Stark shift of pyridine-4-carbaldehyde at 3 kV/cm

Treat pyridine-4-carbaldehyde (SMILES O=Cc1ccncc1), with the dihedral C–C–C–O near 0°, as a rigid rotor with principal axes a, b and c, ignoring nuclear spin and any torsion or inversion (whose tunnelling can average away a component of a real dipole). Its calculated dipole (B3LYP/def2-SVPD) is 0.65 D along the a axis and 1.7 D along the b axis. With no angular momentum about the field, a state is a function of the field's direction n = (x, y, z) in the frame (a, b, c). In GHz, with its rounded rotational constants, a coupling of 0.5034 per D·kV/cm and L = −i n×∇ on the unit sphere,

H = 5.5 L_x² + 1.55 L_y² + 1.21 L_z² − 0.98x − 2.57y.

Bound its lowest eigenvalue E, and how well 3 kV/cm orients the dipole. All claims are about this model, not about experiment.

Bounds, including derived ones and any figure marked "at least", are rounded outwards (lower ones down, upper ones up), and the field term's minimum is rounded down. Gaps and percentages come from the printed bounds.

The field term alone gives E ≥ −2.75051. To use the kinetic energy, take Barta's bound E ≥ min Hψ/ψ with ψ = exp(k·n). The linear part of this local energy is (2.76k_x − 0.98)x + (6.71k_y − 2.57)y, when k_z = 0, and the rest is −5.5(n×k)_x² − 1.55(n×k)_y² − 1.21(n×k)_z². Cancelling the linear part, with k ≈ (0.355, 0.383, 0), proves E ≥ −1.003. The better choice k = (0.24, 0.31, 0) has

Hψ/ψ ≈ −0.3176x − 0.4899y − 0.1163x² + 0.18xy − 0.0697y² − 0.6178z².

Add 0.618(x² + y² + z² − 1), which is zero, and complete the squares:

0.5017(x + 0.1794y − 0.3165)² + 0.5322(y − 0.4068)² + 0.00017z² − 0.7563.

Done in exact fractions, this gives E ≥ −0.757.

From above, k = (0.32, 0.37, 0) has |⟨n⟩| = coth 2|k| − 1/(2|k|) = 0.307043, with |k| = 0.489183, and energy (0.307043/0.489183)(1.38·0.32² + 3.355·0.37² − 0.98·0.32 − 2.57·0.37). Hence E ≤ −0.4166.

For a convergent ladder, keep the spherical harmonics up to J, and within the rest replace the field term by its minimum, about −2.75051. That lowers H and leaves only shell J + 1 coupled; higher shells lie above 1.21(J + 2)(J + 3) − 2.75051. At J = 0 the coupled levels solve E = −0.98²/[3(0.009 − E)] − 2.57²/[3(3.959 − E)], the rest of shell 1 lies at 4.299, and the bound is the least of all these.

J | lower | Ritz (upper) | gap/|E| | time
0 | −0.84 | 0 | 200% | 6 ms
1 | −0.422 | −0.410 | 2.9% | 5 ms
2 | −0.419555 | −0.419493 | 0.015% | 6 ms
3 | −0.41954666 | −0.41954651 | 3.6×10⁻⁵% | 7 ms
4 | −0.41954665 | −0.41954664 | 2.4×10⁻⁶% | 7 ms

So the exponentials miss E by 80% from below and 0.70% from above, and the ladder passes them at J = 1 and J = 2. Second-order perturbation theory, −(0.98²/2.76 + 2.57²/6.71)/3 = −0.4441, is too low by at least 0.024. Harmonic libration about the field, with quanta 2.580 and 5.244, gives half their sum less 2.75051, or 1.1615, too high by at least 1.5. Taken alone, the dipole along a gives [−0.11265, −0.11264] and the dipole along b gives [−0.31819, −0.31818]; their sum is too low by at least 0.011.

E is concave in the field, and its slope against the relative field is −√(0.98² + 2.57²)⟨cos⟩, for the angle between dipole and field. At 2.97 and 3.03 kV/cm it is at least −0.411619 and −0.42754, against at most −0.419546 midway. So (−0.411619 + 0.419546)/0.01 ≤ √(0.98² + 2.57²)⟨cos⟩ ≤ (−0.419546 + 0.42754)/0.01, and for pyridine-4-carbaldehyde ⟨cos⟩ lies in [0.2882, 0.2907]. The last Ritz state has ⟨n⟩ = (0.202, 0.233, 0), uncertified, for a dipole along (0.356, 0.934, 0). The next eigenvalue of this H, 2.76 above E without a field, lies in [2.666670, 2.666671] by the last row's matrices, which is 3.08621 to 3.08622 above it.

Gaps and ratios use the printed bounds unless stated. Intermediate decimals and uncertified values are each rounded from full precision, but the libration estimate uses the printed ones. The comparisons with E use the table's best bounds, which are tighter than the worked exponentials'.